Raising a lower bound with batches of operators: two C–C π bonds and one Li–C σ bond of lithium acetylide with its C2–C3 bond stretched to 1.95 Å

Lithium acetylide (C₂HLi, SMILES [Li]C#C, with its heavy atoms numbered from the left), with its C2–C3 bond stretched from 1.21 to 1.95 Å. It lies along z. Bond lengths in Å: Li–C2 1.84. We keep 6 electrons in 6 atom-centred combinations of RHF/cc-pVDZ orbitals, and freeze the other 10. They are 1 = sp(Li→C2), 2 = s(C2), 3 = px(C2), 4 = px(C3), 5 = py(C2), 6 = py(C3).

Let a_p and b_p remove an up and a down electron from orbital p, and E_pq = a_p†a_q + b_p†b_q. Then H = Σ h_pq E_pq + ½ Σ (pq|rs) (E_pq E_rs − δ_qr E_ps) is defined by these rounded integrals, with h_pq = h_qp and (pq|rs) = (qp|rs) = (rs|pq). Any others are set to zero. That can drop small repulsion integrals, apart from their mean field, which we add to h. With that and the rounding, this H is only a model of the active space. Energies are in millihartree.
h11 = −1248, h22 = −2585, h33 = −2227, h44 = −1624, h55 = −2227, h66 = −1624, h12 = −326, h34 = 24, h56 = 24
(11|11) = 227, (11|22) = 271, (11|33) = 258, (11|44) = 166, (11|55) = 258, (11|66) = 166, (22|22) = 652, (22|33) = 547, (22|44) = 228, (22|55) = 547, (22|66) = 228, (33|33) = 543, (33|44) = 250, (33|55) = 489, (33|66) = 246, (44|44) = 540, (44|55) = 246, (44|66) = 487, (55|55) = 543, (55|66) = 250, (66|66) = 540
(12|12) = 8, (13|13) = 18, (14|14) = 3, (15|15) = 18, (16|16) = 3, (23|23) = 96, (25|25) = 96, (34|34) = 6, (35|35) = 27, (46|46) = 27, (56|56) = 6
(11|12) = 19, (22|12) = 35, (22|34) = −26, (22|56) = −26, (33|12) = 32, (33|34) = −22, (33|56) = −20, (44|12) = 10, (44|34) = −26, (44|56) = −23, (55|12) = 32, (55|34) = −20, (55|56) = −22, (66|12) = 10, (66|34) = −23, (66|56) = −26
(13|14) = 5, (13|23) = 22, (13|24) = −2, (14|23) = 5, (15|16) = 5, (15|25) = 22, (15|26) = −2, (16|25) = 5, (23|24) = −10, (25|26) = −10, (34|56) = 4, (35|46) = 2

E₀ is the lowest energy of this finite-basis H for 6 electrons with total spin 0. ⟨H⟩ is linear in the moments γ_pq = ⟨E_pq⟩ and Γ(pq|rs) = ⟨E_pq E_rs⟩ − δ_qr γ_ps, the spin-free one- and two-electron reduced density matrices (RDMs). As H is real, we can take the state to be real, with γ_pq = γ_qp and Γ(pq|rs) = Γ(rs|pq) = Γ(qp|sr). Minimizing ⟨H⟩ over all values of the moments that meet a chosen set of necessary conditions is a semidefinite program, and gives a lower bound (the variational 2-RDM method, or bootstrap).

Our operators are the excitations E_pq, the triplet excitations M_pq = √6 b_p†a_q, the singlet pairs S_pq = b_q a_p + b_p a_q, the triplet pairs T_pq = √6 a_q a_p, the hole pairs S† and T†, and c_p = √2 a_p and c†. The square roots only clear fractions. Averaging a state over all directions of its spin leaves γ and Γ unchanged, so we always do so, for trial states too. Then γ and Γ determine the averages of our operators' products.

The N-representability conditions that we impose are:
- Sum rules, two for the number of electrons and one for the total spin: Σ γ_pp = 6, Σ_r Γ(pq|rr) = 5γ_pq and Σ_r Γ(pr|rq) = −γ_pq.
- Box bounds: 0 ≤ γ_pp ≤ 2, 0 ≤ Γ(pp|qq) ≤ 4, and any other γ is within ±1 and Γ within ±2.
- ⟨A†A⟩ ≥ 0 for each single operator A above.
- The square O†O has ⟨O†O⟩ ≥ 0 for every real combination O of the operators in a chosen basis, so that their moment matrix ⟨A†B⟩ is positive semidefinite. It has a block for each type of operator, and the constant 1 counts as type E. Complete blocks give the P (S, T), Q (S†, T†) and G (E, M) conditions.

This H is small enough to diagonalize, so we do that first. To make a trial state, we take the main kets of the exact lowest state, and optimize and round their amplitudes. This trial state, which we don't normalize, gives an upper bound. In its kets, pq creates the singlet pair a_p†b_q† + a_q†b_p†, and pp creates a_p†b_p†.
ψ = 50|22 34 56⟩ + 25|12 34 56⟩ + 25|22 33 56⟩ + 25|22 34 55⟩ + 24|22 33 66⟩ + 24|22 44 55⟩ + 18|22 34 66⟩ + 18|22 44 56⟩ + 14|12 33 56⟩ + 14|12 34 55⟩ + 12|22 35 46⟩ + 11|12 33 66⟩ + 11|12 44 55⟩ + 9|11 34 56⟩ + 6|11 33 56⟩ + 6|11 34 55⟩ + 6|12 34 66⟩ + 6|12 35 46⟩ + 6|12 44 56⟩ + 6|22 33 55⟩ + 4|11 33 66⟩ + 4|11 44 55⟩ + 4|12 33 55⟩ + 4|22 44 66⟩ − 3|33 44 55⟩ − 3|33 55 66⟩ + 2|11 34 66⟩ + 2|11 35 46⟩ + 2|11 44 56⟩ − 2|33 44 56⟩ − 2|34 55 66⟩ + |14 23 56⟩ + |16 25 34⟩
Its energy is U ≈ −7745.413, and its correlation energy, counted from the determinant of its most occupied natural orbitals, is 141. The orbitals hold 0.36, 1.64, 1.07, 0.93, 1.07 and 0.93 electrons. By the gap we mean U minus the lower bound, and by a gain or loss a rise or fall of the lower bound. We also solve with complete blocks beforehand, and use that bound and E₀ to judge our progress and decide when to stop.

We start with these operators in the basis:
Complete blocks: c, c†
Block E: all but E15, E16, E25, E26, E35, E36, E45, E46, E51, E52, E53, E54, E61, E62, E63 and E64
Block M: all but M15, M16, M25, M26, M35, M36, M45, M46, M51, M52, M53, M54, M61, M62, M63 and M64
Block S: all but S15, S16, S25, S26, S35, S36, S45 and S46
Block S†: all but S15†, S16†, S25†, S26†, S35†, S36†, S45† and S46†
Block T: T12, T13, T14, T23, T24, T34, T56
Block T†: T12†, T13†, T14†, T23†, T24†, T34†, T56†
The bound is then −7780.0.

For a large molecule, one solve for each operator is too slow, so here we add batches of up to 6. A candidate is an operator or small group that would give its block a negative eigenvalue at the minimizer, and its square is that of the lowest eigenvector. In each round we shortlist up to 80 candidates, by cheap estimates that use ψ. Choices are made before rounding, and ties or very near ties are broken arbitrarily. Gains, losses and computed bounds follow from the rounded gaps, so a very small gain or loss shows as zero. Moments, matrix entries, weights and other diagnostics are each rounded from unrounded values, so they can disagree in the last digits, or show as zero when small. Numbers are computed in floating point unless they are called proved. Proved bounds are rounded outwards, and the windows between them come from the printed numbers, as do percentages. By the minimizer we mean the optimal moments, taken near their analytic centre if they aren't unique.

If a square averages to −v at the minimizer, forcing it up to zero should raise the bound by about kv²/2, where k is its stiffness. A new operator often gains more than that, since it allows other squares too. One extra solve gives the stiffness of every square: 1/k = gᵀ(∇²Φ)⁻¹g, where g is the gradient of that average with respect to the independent moments, and Φ = −μ Σ log det is the interior-point solver's barrier, summed over the blocks and scalar inequalities, at the central path's point with μ = gap/200.

Candidates can overlap, if they push the minimizer the same way. With C_ij = g_iᵀ(∇²Φ)⁻¹g_j, the overlap of two is C_ij/√(C_ii C_jj), and a batch's joint estimate is the maximum of w·v − wᵀCw/2 over weights w ≥ 0. We fill batches in several ways: by violation per operator, by estimate per operator, by whatever adds most to the joint estimate per operator, and by estimate within each of the two most promising blocks, if that gives a full batch that is new. To offset the factors √6, we divide the violations in blocks M, T and T† by 3 before comparing them. We then solve again for each batch and keep the best. The gains of single candidates and pairs are shown only for comparison, and the pairs are mostly those with the lowest and highest overlaps.

The dual solution is a certificate: it writes ⟨H⟩ as the bound plus nonnegative terms, such as weighted squares. A term's slack is its value in ψ, so the slacks add up to the gap and show where the bound, or ψ, falls short. In a tight certificate, an operator's square can therefore have a large weight only if the operator nearly annihilates ψ. A certificate's split into squares isn't unique, so squares that we quote in different places can come from different splits.

Round 1. The gap is 34.6.
Slack in each block or other part of the certificate, leaving out any that rounds to zero: single operators 6.7, E 16.4, M 6.5, S 1.5, S† 2.3, T 1.1, T† 0.1.
The off-diagonal moments that lower the minimizer's energy most, relative to ψ, are Γ(25|52) = −0.97 (−0.88 in ψ; coefficient 96 in ⟨H⟩, counting every term with this moment), Γ(34|56) = −0.27 (0.38 in ψ; coefficient 8 in ⟨H⟩) and Γ(46|64) = −0.77 (−0.60 in ψ; coefficient 27 in ⟨H⟩).
The candidates in any of the batches:
add | lowest eigenvector of the enlarged matrix | eigenvalue −v | eigenvector's square in ψ | k | kv²/2 | gain
S35, S45, S46 | 0.7 S46 + 0.6 S35 − 0.4 S45 | −0.41 | 0.10 | 110 | 9.2 | 9.8
S45, S46 | 0.9 S46 − 0.3 S45 | −0.11 | 0.055 | 480 | 2.9 | 3.9
S35†, S36†, S45†, S46† | 0.7 S35† + 0.6 S46† + 0.3 S36† + 0.2 S45† | −0.49 | 0.028 | 110 | 13 | 10.8
S35†, S36†, S46† | 0.7 S35† + 0.6 S46† + 0.4 S36† | −0.41 | 0.10 | 110 | 9.2 | 8.8
Some pairs of them:
one | other | overlap | gain from both
S35, S45, S46 | S35†, S36†, S45†, S46† | 0.73 | 11.5
S35, S45, S46 | S35†, S36†, S46† | 0.83 | 10.3
S45, S46 | S35†, S36†, S45†, S46† | −0.04 | 11.5
The batches:
filled by | candidates | sum of estimates | joint estimate | gain
most violated | S35†, S36†, S46†; S35, S45, S46 | 18.4 | 10 | 10.3
highest estimates | S35†, S36†, S45†, S46†; S45, S46 | 15.9 | 17 | 11.5
best joint estimate | S35†, S36†, S45†, S46†; S45, S46 | 15.9 | 17 | 11.5
We keep S45, S46, S35†, S36†, S45† and S46†. To see why S46 and S45 go together, note that S46|22 34 66⟩ = S45|22 34 56⟩. These kets have amplitudes 18 and 50 in ψ, so they cancel in S46 − 0.36 S45. Its square averages to 0.059 in ψ, against 0.18 for S46 alone. The new certificate has S45 in the square of S46 − 0.37 S45, with weight 16, and its cross terms with S45 supply −12 of the coefficient −46 of Γ(44|56) in ⟨H⟩.

Round 2. The gap is 23.08.
Slack by part: E 10.6, M 6.4, S 2.6, S† 2.9, T 0.3, T† 0.3.
Off the diagonal, the energy is lowered most by Γ(25|52) = −0.99 (−0.88 in ψ; coefficient 96 in ⟨H⟩), Γ(23|32) = −0.915 (−0.883 in ψ; coefficient 96 in ⟨H⟩), Γ(25|25) = −0.038 (−0.015 in ψ; coefficient 96 in ⟨H⟩) and Γ(46|46) = −0.06 (0.00 in ψ; coefficient 27 in ⟨H⟩).
The candidates in any of the batches:
add | eigenvector | −v | in ψ | k | kv²/2 | gain
E16, E25 | 0.9 E25 + 0.4 E16 | −0.056 | 0.056 | 730 | 1.1 | 1.11
E16, E25, E26 | 0.7 E25 + 0.5 E16 + 0.4 E26 | −0.088 | 0.033 | 450 | 1.7 | 1.53
E35, E46 | 0.7 E35 + 0.7 E46 | −0.12 | 0.002 | 93 | 0.67 | 0.66
E51, E52, E61 | 0.7 E61 + 0.6 E52 − 0.4 E51 | −0.093 | 0.028 | 540 | 2.3 | 2.02
E53, E64 | 0.7 E64 + 0.7 E53 | −0.13 | 0.002 | 97 | 0.82 | 0.70
S35 | 0.8 S46 − 0.5 S45 + 0.3 S35 | −0.0052 | 0.045 | 740 | 0.01 | 0.03
S36 | S46 − 0.2 S36 − 0.2 S45 | −0.014 | 0.036 | 1100 | 0.11 | 0.20
S15†, S25† | S25† + 0.3 S15† | −0.056 | 0.019 | 1300 | 2.0 | 2.93
Some pairs of them:
one | other | overlap | gain from both
E16, E25, E26 | E51, E52, E61 | 0.83 | 2.78
E16, E25, E26 | S36 | −0.06 | 1.72
E35, E46 | E53, E64 | 0.97 | 0.73
E35, E46 | S35 | −0.46 | 0.96
The batches:
filled by | candidates | sum of estimates | joint estimate | gain
most violated | E53, E64; E35, E46; E16, E25 | 2.59 | 2.0 | 1.95
highest estimates | S15†, S25†; E51, E52, E61; S36 | 4.41 | 4.3 | 4.29
best joint estimate | S15†, S25†; E51, E52, E61; S35 | 4.31 | 4.3 | 4.15
block E only | E51, E52, E61; E16, E25, E26 | 4.0 | 2.4 | 2.78
We keep E51, E52, E61, S36, S15† and S25†. The operator E52 − 2.2 E51 takes an electron from the antibonding combination of s(C2) and sp(Li→C2), φ2 − 2.2φ1 (where φ_p is orbital p), which holds only 0.007 electrons. So its square averages to only 0.022 in ψ, against 0.76 for E52 alone. The new certificate has E52 in the square of E51 − 0.77 E52 − 0.64 E61, with weight 21.

Round 3. The gap is 18.79.
The candidates in any of the batches:
add | eigenvector | −v | in ψ | k | kv²/2 | gain
E16 | 0.7 E51 − 0.5 E52 − 0.4 E61 + 0.06 E16 | −0.0025 | 0.0087 | 6600 | 0.02 | 0.09
E35, E46 | 0.7 E35 + 0.7 E46 | −0.12 | 0.002 | 98 | 0.71 | 0.75
E53, E64 | 0.7 E64 + 0.7 E53 | −0.12 | 0.002 | 97 | 0.70 | 0.70
E62 | 0.7 E61 − 0.5 E51 + 0.4 E52 − 0.2 E62 | −0.0034 | 0.0057 | 2200 | 0.01 | 0.03
S35 | 0.6 S35 + 0.6 S46 − 0.3 S36 − 0.3 S45 | −0.028 | 0.013 | 290 | 0.11 | 0.14
S16† | 0.9 S25† + 0.4 S15† + 0.1 S16† | −0.0048 | 0.0046 | 8700 | 0.10 | 0.27
T36, T45 | 0.7 T45 − 0.7 T36 | −0.17 | 0.10 | 24 | 0.35 | 0.31
Some pairs of them:
one | other | overlap | gain from both
E35, E46 | E53, E64 | 0.97 | 0.80
E35, E46 | T36, T45 | 0.96 | 0.75
E62 | S35 | 0.01 | 0.17
S35 | T36, T45 | −0.54 | 1.16
The batches:
filled by | candidates | sum of estimates | joint estimate | gain
most violated | E35, E46; E53, E64; T36, T45 | 1.76 | 0.75 | 0.80
highest estimates | E35, E46; E53, E64; T36, T45 | 1.76 | 0.75 | 0.80
best joint estimate | E35, E46; S35; S16†; E53, E64 | 1.62 | 1.6 | 1.89
block E only | E35, E46; E53, E64; E16; E62 | 1.44 | 0.79 | 0.99
We keep E35, E46, E53, E64, S35 and S16†.

Round 4. The gap is 16.90.
Slack by part: E 8.6, M 2.6, S 2.2, S† 2.5, T 0.4, T† 0.6.
Terms with most slack, taking at most one from each block: the square of E66 + E44 + 0.25 E11 − 2.05 + … with weight 231 has 5.2; the square of M33 + 0.87 M66 − 0.75 M34 − 0.72 M22 + … with weight 9.1 has 1.2.
Off the diagonal, the energy is lowered most by Γ(46|46) = −0.10 (0.00 in ψ; coefficient 27 in ⟨H⟩), Γ(22|56) = 1.29 (1.24 in ψ; coefficient −52 in ⟨H⟩), Γ(35|35) = −0.10 (0.00 in ψ; coefficient 27 in ⟨H⟩) and Γ(23|32) = −0.902 (−0.883 in ψ; coefficient 96 in ⟨H⟩).
The candidates in any of the batches:
add | eigenvector | −v | in ψ | k | kv²/2 | gain
E16, E26 | 0.7 E26 − 0.4 E52 − 0.4 E61 + 0.4 E16 + … | −0.011 | 0.011 | 2400 | 0.15 | 0.46
E36, E45 | 0.6 E36 − 0.6 E35 − 0.4 E45 + 0.4 E46 + … | −0.071 | 0.070 | 290 | 0.73 | 1.15
E36, E45, E54, E63 | 0.4 E35 − 0.4 E36 − 0.4 E54 − 0.4 E64 + … | −0.12 | 0.042 | 240 | 1.7 | 2.24
E54, E63 | 0.6 E54 + 0.5 E64 − 0.4 E53 − 0.4 E63 + … | −0.059 | 0.073 | 300 | 0.52 | 0.97
E62 | 0.8 E61 − 0.5 E51 + 0.4 E52 − 0.2 E62 | −0.0041 | 0.0054 | 2300 | 0.02 | 0.07
S26† | 0.8 S25† − 0.5 S26† + 0.3 S15† − 0.2 S16† | −0.0062 | 0.0046 | 760 | 0.01 | 0.04
Some pairs of them:
one | other | overlap | gain from both
E36, E45 | E54, E63 | 0.30 | 2.24
E36, E45 | E62 | −0.17 | 1.36
E36, E45 | S26† | 0.09 | 1.15
E54, E63 | S26† | −0.14 | 1.06
The batches:
filled by | candidates | sum of estimates | joint estimate | gain
most violated | E36, E45; E54, E63; S26†; E62 | 1.28 | 1.0 | 2.33
highest estimates | E36, E45, E54, E63; E16, E26 | 1.85 | 2.1 | 2.84
best joint estimate | E36, E45, E54, E63; E16, E26 | 1.85 | 2.1 | 2.84
We keep E16, E26, E36, E45, E54 and E63. Note that E35|22 44 56⟩ = −E45|22 34 56⟩. These kets have amplitudes 18 and 50 in ψ, so they cancel in E35 + 0.36 E45. Its square averages to 0.17 in ψ, against 0.33 for E35 alone. The new certificate has E45 in the square of E35 − 0.85 E36 − 0.71 E64 + 0.55 E45 + …, with weight 7.8.

With 24 operators added, the bound is −7759.47 and the gap is 14.06. We stop here, because little is left to gain in this way.

To judge what completing one block would gain, we can add up kv²/2 over the negative eigenvectors that it would have at the last minimizer:
block | lowest eigenvalue | Σ kv²/2 | gain
E | −0.027 | 0.38 | 0.87
M | −0.075 | 0.43 | 0.42
S | −0.023 | 0.20 | 0.25
S† | −0.019 | 0.12 | 0.15
T | −0.050 | 0.21 | 0.22
T† | −0.051 | 0.12 | 0.14
Completing every block, which gives all of P, Q and G, would leave a gap of 13.05. Adding the T1 and T2 conditions as well, ⟨O†O + OO†⟩ ≥ 0 for every cubic O, would leave 5.20.

The sum-of-squares certificate for the conditions that we chose, rounded to rational numbers and verified in exact arithmetic, proves E₀ ≥ −7759.48. These are some of its main squares:
weight | operator | slack
264 | E66 + 0.94 E44 + 0.37 E11 − 2.3 + … | 4.4
127 | S22† + 0.45 S12† + 0.19 S33† + 0.19 S55† + … | 0.9
106 | S25† + 0.46 S15† + 0.07 S16† | 0.3
94 | E11 + 0.71 E21 − 0.23 E12 − 1.09 + … | 0.4
34 | M22 + 0.49 M12 + 0.25 M34 + 0.25 M56 + … | 0.7
10 | M66 + 0.95 M44 + 0.9 M33 + 0.79 M55 + … | 0.1
The operator S22† + 0.5 S12† puts an electron into the bonding combination of s(C2) and sp(Li→C2), φ2 + 0.5φ1, which already holds 1.99 electrons. So its square averages to only 0.017 in ψ, against 0.10 for S22† alone.

With the trial state, we have proved −7759.48 ≤ E₀ ≤ −7745.41, a window of 14.07, or 10% of ψ's correlation energy. Our earlier diagonalization gave E₀ ≈ −7747.18, so the lower bound is off by 12.30 and the upper by 1.77.